The Neumann gap of a polyomino of 15 squares

· · · · A · ·
· · · · B · ·
· · C D E F G
· H I J · · ·
K L · M · · ·
· N · O · · ·

With ∂ψ/∂n = 0 on the boundary of these 15 unit squares, the continuum −∇² has λ₁ = 0. Bound λ₂. How good are the upper bounds from its area and moments?

Bounds are rounded outwards (lower ones down, upper ones up). Widths and ratios come from the printed bounds.

Let m be the mean of ψ on a square. Over adjacent pairs, Σ(m − m′)² ≤ ∫|∇ψ|², and the variance within the squares is at most ∫|∇ψ|²/π². Adding the variances between and within them gives 1/λ₂ ≤ 1/a + 1/π², where a is the gap of the squares' graph Laplacian.

Dropping CI leaves a tree. Join every pair of squares by its path. By Cauchy–Schwarz, 15/a is at most the largest total length of the paths through one link.

link | smaller side | sizes | each side's summed distances to it | total length
DJ | ABCDEFG | 7, 8 | 12, 17 | 7×8 + 8×12 + 7×17 = 271
IJ | HIKLN | 5, 10 | 9, 22 | 5×10 + 10×9 + 5×22 = 250
DE | ABEFG | 5, 10 | 6, 26 | 5×10 + 10×6 + 5×26 = 240
HI | HKLN | 4, 11 | 5, 32 | 4×11 + 11×5 + 4×32 = 227
HL | KLN | 3, 12 | 2, 43 | 3×12 + 12×2 + 3×43 = 189
BE | AB | 2, 13 | 1, 39 | 2×13 + 13×1 + 2×39 = 117
EF | FG | 2, 13 | 1, 39 | 2×13 + 13×1 + 2×39 = 117
JM | MO | 2, 13 | 1, 33 | 2×13 + 13×1 + 2×33 = 105
KL | K | 1, 14 | 0, 56 | 14 + 56 = 70
LN | N | 1, 14 | 0, 56 | 14 + 56 = 70
AB | A | 1, 14 | 0, 52 | 14 + 52 = 66
FG | G | 1, 14 | 0, 52 | 14 + 52 = 66
MO | O | 1, 14 | 0, 46 | 14 + 46 = 60
CD | C | 1, 14 | 0, 36 | 14 + 36 = 50

So a ≥ 15/271 and λ₂ ≥ 0.0550. The full Laplacian has the diagonal (1, 2, 2, 3, 3, 2, 1, 2, 3, 3, 1, 3, 2, 1, 1). With 0.105 taken off it, the pivots are 0.895, 0.778, 1.90, 2.37, 1.19, 1.05, −0.055, 1.90, 2.22, 4.24, 0.895, 1.12, 1.66, 0.0050, 0.279. Only G's is negative, so a > 0.105 and λ₂ ≥ 0.103. From above, try a bilinear ψ with these corner values:

  ·   ·   ·   ·  19  19   ·   ·
  ·   ·   ·   ·  18  17   ·   ·
  ·   ·  −3   0  11  16  21  23
  · −14  −8  −2   5  16  21  23
−21 −18 −13  −3  −2   ·   ·   ·
−21 −21 −21  −3  −4   ·   ·   ·
  · −23 −23  −4  −4   ·   ·   ·

Summed from A to O, ∫|∇ψ|² = (16 + 156 + 204 + 598 + 474 + 150 + 24 + 304 + 454 + 228 + 36 + 244 + 10 + 24 + 4)/6 = 1463/3, ∫ψ² = (11998 + 8718 + 480 + 736 + 5412 + 12396 + 17436 + 6472 + 1744 + 114 + 14778 + 12106 + 328 + 17436 + 508)/36 = 55331/18 and ∫ψ = −1. Without its mean, ψ gives λ₂ ≤ 0.159. On triangles of diameter h, Crouzeix–Raviart elements with Liu's correction, and conforming linear ones, give these lower and upper bounds:

h | edges | lower | upper | width/upper | time
1 | 105 | 0.121 | 0.162 | 25% | 10 ms
1/2 | 390 | 0.131 | 0.148 | 11% | 30 ms
1/4 | 1500 | 0.1361 | 0.1426 | 4.6% | 50 ms
1/8 | 5880 | 0.1379 | 0.1406 | 1.9% | 0.3 s (also bounding λ₃ to λ₆)

From the picture's lower left corner, the centroid is (33/10, 27/10), the variances of x and y are 793/300 and 593/300, and their covariance is 98/75. So 4x + 3y, less its mean, gives λ₂ ≤ 0.274, which is 1.9 times the table's 0.1406. The disc of equal area (Szegő–Weinberger) gives 1.8412²π/15 ≤ 0.711, or 5.1 times.